The order of the low levels of BLiH⁷⁺ (line with spacings R and 2R, R = 0.8 bohr)

Two electrons move in the continuum around fixed nuclei: Li, H and B lie on a line in that order, with spacings R and 2R, where R = 0.8. In atomic units Ĥ = h₁ + h₂ + 1/r₁₂, with h = −∇²/2 − 3/r_Li − 1/r_H − 5/r_B. Energies omit the nuclear repulsion, 3/0.8 + 5/1.6 + 15/2.4 = 13.125. The point group is C∞v, of whose rotations about the z axis only multiples of 45° are used to sort the states. Levels are numbered 1¹Σ⁺, 2¹Σ⁺, … in each sector. How much of their order can be proved?

Bounds are rounded outwards (lower ones down, upper ones up). Gaps come from the printed numbers.

The states of h below −2.61 are counted by the eigenvalues above 1 of its Birman–Schwinger kernel. Expanding that in 1518 Sturmians, with a bound on the rest, shows that eigenvalue number 18 is at most 0.976, so there are only 17: 7×σ + 4×π + δ. Gaussian orbitals |i⟩ approximate those, and 5×σ + 2×π more allow for correlation. Bounds on their residuals prove h ≥ Σ eᵢ|i⟩⟨i| − 2.61(1 − P), where P projects on all 26. These are the main ones used below, with their radius about the centre of charge, their mean inverse distance from each kind of centre (which shows where they sit) and their e:

orbital | √⟨r²⟩ | ⟨1/r_Li⟩ | ⟨1/r_H⟩ | ⟨1/r_B⟩ | e
1σ | 1.03 | 0.42 | 0.63 | 5.00 | −14.380
2σ | 1.41 | 2.87 | 1.44 | 0.45 | −7.965
3σ | 0.993 | 0.92 | 1.21 | 1.06 | −5.815
1π | 1.33 | 0.45 | 0.65 | 1.22 | −4.980
4σ | 1.8 | 0.34 | 0.47 | 1.30 | −4.585
5σ | 1.4 | 1.02 | 1.29 | 0.93 | −4.000
2π | 1.6 | 0.86 | 0.88 | 0.59 | −3.952
6σ | 2.1 | 0.80 | 0.69 | 0.48 | −3.386

Without repulsion a configuration has its bare energy, the sum of its e. A state with an electron outside P is only known to lie above −14.380 − 2.61 = −16.990, a ceiling on every bound from these orbitals. Bazley's projection restores part of the repulsion: by Cauchy–Schwarz, 1/r₁₂ is at least the operator that is (Q r₁₂ Q)⁻¹ on a set Q of configurations and 0 elsewhere, so that replacement lowers every level. Here Q holds all 676 products, and the true Ĥ in the same space gives upper bounds (32 s). Each gap is relative to the level's distance below the one-electron ion at −14.378.

level | leading configuration (uncertified) | its bare energy | lower | upper | gap
1¹Σ⁺ | (1σ)² 99% | −14.380 − 14.380 = −28.760 | −26.096 | −25.772 | 2.8%
1³Σ⁺ | 1σ 2σ over 99% | −14.380 − 7.965 = −22.345 | −21.898 | −21.891 | 0.093%
2¹Σ⁺ | 1σ 2σ over 99% | −14.380 − 7.965 = −22.345 | −21.897 | −21.891 | 0.080%
2³Σ⁺ | 1σ 3σ 97% | −14.380 − 5.815 = −20.195 | −19.346 | −19.330 | 0.32%
3¹Σ⁺ | 1σ 3σ 94% | −14.380 − 5.815 = −20.195 | −19.283 | −19.243 | 0.82%
1³Π | 1σ 1π 89% | −14.380 − 4.980 = −19.360 | −18.381 | −18.352 | 0.73%
1¹Π | 1σ 1π 82% | −14.380 − 4.980 = −19.360 | −18.327 | −18.279 | 1.2%
3³Σ⁺ | 1σ 4σ 93% | −14.380 − 4.585 = −18.965 | −18.010 | −17.957 | 1.5%
4¹Σ⁺ | 1σ 4σ 88% | −14.380 − 4.585 = −18.965 | −17.912 | −17.786 | 3.7%
2³Π | 1σ 2π 88% | −14.380 − 3.952 = −18.332 | −17.762 | −17.732 | 0.89%
2¹Π | 1σ 2π 80% | −14.380 − 3.952 = −18.332 | −17.730 | −17.679 | 1.5%
4³Σ⁺ | 1σ 5σ 78% | −14.380 − 4.000 = −18.380 | −17.612 | −17.564 | 1.5%
5¹Σ⁺ | 1σ 5σ 56% | −14.380 − 4.000 = −18.380 | −17.559 | −17.490 | 2.2%
5³Σ⁺ | 1σ 6σ 82% | −14.380 − 3.386 = −17.766 | −17.321 | −17.293 | 0.96%

The same calculation puts every other level at −17.283 or above, so exactly 5·1 + 2·2 + 5·3 + 2·6 = 36 states lie lower, counting each level's spin and spatial degeneracy. The proved order is 1¹Σ⁺ < {1³Σ⁺, 2¹Σ⁺} < 2³Σ⁺ < 3¹Σ⁺ < 1³Π < 1¹Π < 3³Σ⁺ < 4¹Σ⁺ < 2³Π < 2¹Π < 4³Σ⁺ < 5¹Σ⁺ < 5³Σ⁺, with overlapping enclosures in braces. Repulsion puts 2¹Π below 5¹Σ⁺, although 1σ 2π starts 0.048 above 1σ 5σ.

Separate Temple–Lehmann bounds with correlated Gaussians narrow 1¹Σ⁺ to [−25.7899390, −25.7899141], 1³Σ⁺ to [−21.8921927, −21.8921265], 2¹Σ⁺ to [−21.89151, −21.89127] and 1³Π to [−18.36071, −18.35760]. That sharpens the order to 1¹Σ⁺ < 1³Σ⁺ < 2¹Σ⁺ < 2³Σ⁺ < 3¹Σ⁺ < 1³Π < 1¹Π < 3³Σ⁺ < 4¹Σ⁺ < 2³Π < 2¹Π < 4³Σ⁺ < 5¹Σ⁺ < 5³Σ⁺.

Where one configuration makes up at least half of both a triplet and a singlet of the same symmetry, the best of these enclosures test Hund's rule. The means are those of the pure configuration in each spin:

configuration | levels | ⟨r₁₂⟩ | ⟨1/r₁₂⟩ | singlet − triplet | lower level
1σ 2σ | 1³Σ⁺, 2¹Σ⁺ | 2.31, 2.31 | 0.452, 0.454 | [0.0006165, 0.0009227] | triplet
1σ 3σ | 2³Σ⁺, 3¹Σ⁺ | 1.35, 1.32 | 0.916, 1.05 | [0.047, 0.103] | triplet
1σ 1π | 1³Π, 1¹Π | 1.11, 1.05 | 1.11, 1.27 | [0.03060, 0.08171] | triplet
1σ 4σ | 3³Σ⁺, 4¹Σ⁺ | 1.14, 1.11 | 1.05, 1.26 | [0.045, 0.224] | triplet
1σ 2π | 2³Π, 2¹Π | 2.12, 2.11 | 0.570, 0.600 | [0.002, 0.083] | triplet
1σ 5σ | 4³Σ⁺, 5¹Σ⁺ | 1.68, 1.66 | 0.811, 0.929 | [0.005, 0.122] | triplet